Chiral Rabi model with a Stark term and a Kerr term: second level of a sector

A doublet (σz = ±1, σ₊ = σ₋† = |↑⟩⟨↓|) couples to untruncated oscillators a and b. In units of a's quantum,
H = a†a + b†b + 0.25σz + 0.25σz a†a + 0.1a†²a² + (aσ₊ + a†σ₋) + (b†σ₊ + bσ₋).
Enclose the second-lowest eigenvalue E among the states that H connects to |0,0,↓⟩ (no quanta in a, none in b).

Bounds, which may include a small safety margin, are rounded outwards (lower ones down, upper ones up). Gaps come from the printed numbers.

aσ₊ annihilates |0,0,↓⟩, and b†σ₊ and a†σ₋ alternately generate |0,0,↓⟩, |0,1,↑⟩, |1,1,↓⟩, |1,2,↑⟩, |2,2,↓⟩, …. In this chain d(n) = ⟨n|H|n⟩ and β(n) = ⟨n−1|H|n⟩², counting sites from 0.
|j,j,↓⟩: d(2j) = j + j − 0.25 − 0.25j + 0.1j(j−1) = 0.1j² + 1.65j − 0.25, β(2j) = j.
|j,j+1,↑⟩: d(2j+1) = j + (j+1) + 0.25 + 0.25j + 0.1j(j−1) = 0.1j² + 2.15j + 1.25, β(2j+1) = j+1.
Thus d = −0.25, 1.25, 1.5, 3.5, 3.45, 5.95, 5.6, 8.6, … and β = 0, 1, 1, 2, 2, 3, 3, 4, ….

For any weight q > 0, a link can lower the energy by at most qψ(n)² + (β/q)ψ(n−1)², by a completed square. So H ≥ diag R, with R(n) = d(n) − q(n) − β(n+1)/q(n+1) and q(0) = 0. For the tail, q(2j) = 1.25j and q(2j+1) = 1.6(j+1) give
R(2j) = 0.1j² + 1.65j − 0.25 − 1.25j − 0.625 = 0.1j² + 0.4j − 0.875,
R(2j+1) = 0.1j² + 2.15j + 1.25 − 1.6(j+1) − 0.8 = 0.1j² + 0.55j − 1.15.
Beyond site 7, R(n) ≥ R(8) = 2.325 ≥ x = 0.304, so there the pivots of H − x, eliminated inwards by p(n) = d(n) − x − β(n+1)/p(n+1), are at least q(n). From q(8) = 5, rounding down:
p(7): 8.296 − 4/5 → 7.496
p(6): 5.296 − 4/7.496 → 4.762
p(5): 5.646 − 3/4.762 → 5.016
p(4): 3.146 − 3/5.016 → 2.547
p(3): 3.196 − 2/2.547 → 2.41
p(2): 1.196 − 2/2.41 → 0.366
p(1): 0.946 − 1/0.366 → −1.787
p(0): −0.554 + 1/1.787 → 0.005
With one negative pivot, Sylvester's law of inertia allows at most one level below x, so E ≥ 0.304.

Cutting the chain after site 7 can only raise each level (Ritz). At x = 0.306, rounding up:
p(7): 8.294 → 8.294
p(6): 5.294 − 4/8.294 → 4.812
p(5): 5.644 − 3/4.812 → 5.021
p(4): 3.144 − 3/5.021 → 2.547
p(3): 3.194 − 2/2.547 → 2.409
p(2): 1.194 − 2/2.409 → 0.364
p(1): 0.944 − 1/0.364 → −1.803
p(0): −0.556 + 1/1.803 → −0.001
Two are negative, so E < 0.306.

Likewise, with more digits and enough sites to converge, for levels 1 to 3:
level | uncoupled | lower | upper
1 | −0.25 | −0.8786 | −0.8785
2 | 1.25 | 0.3054 | 0.3055
3 | 1.5 | 1.6371 | 1.6372
Levels 1 and 2 stay at least 1.18 apart.

Levels 1 to 3 have the mean spacing D ≈ 1.26. Each row is a separate certificate, whose pivots keep more digits than the worked ones.
last site kept | lower (pivots) | upper (chain cut there) | gap/D | time
1 | −0.50 (tail) | 1.76 | 1.8 | 3 ms
2 | −0.50 (tail) | 0.80 | 1.0 | 3 ms
4 | 0.304 | 0.331 | 0.021 | 4 ms
6 | 0.30539 | 0.30587 | 3.8e-4 | 3 ms
8 | 0.3054865 | 0.3054891 | 2.1e-6 | 3 ms
10 | 0.3054871850 | 0.3054871911 | 4.8e-9 | 4 ms
(tail): set by the least R further out.

The uncertified eigenvector's largest weights are 49% on |1,1,↓⟩, 21% on |0,0,↓⟩ and 17% on |1,2,↑⟩, with ⟨a†a⟩ ≈ 0.783, ⟨b†b⟩ ≈ 1.02 and ⟨σz⟩ ≈ −0.517.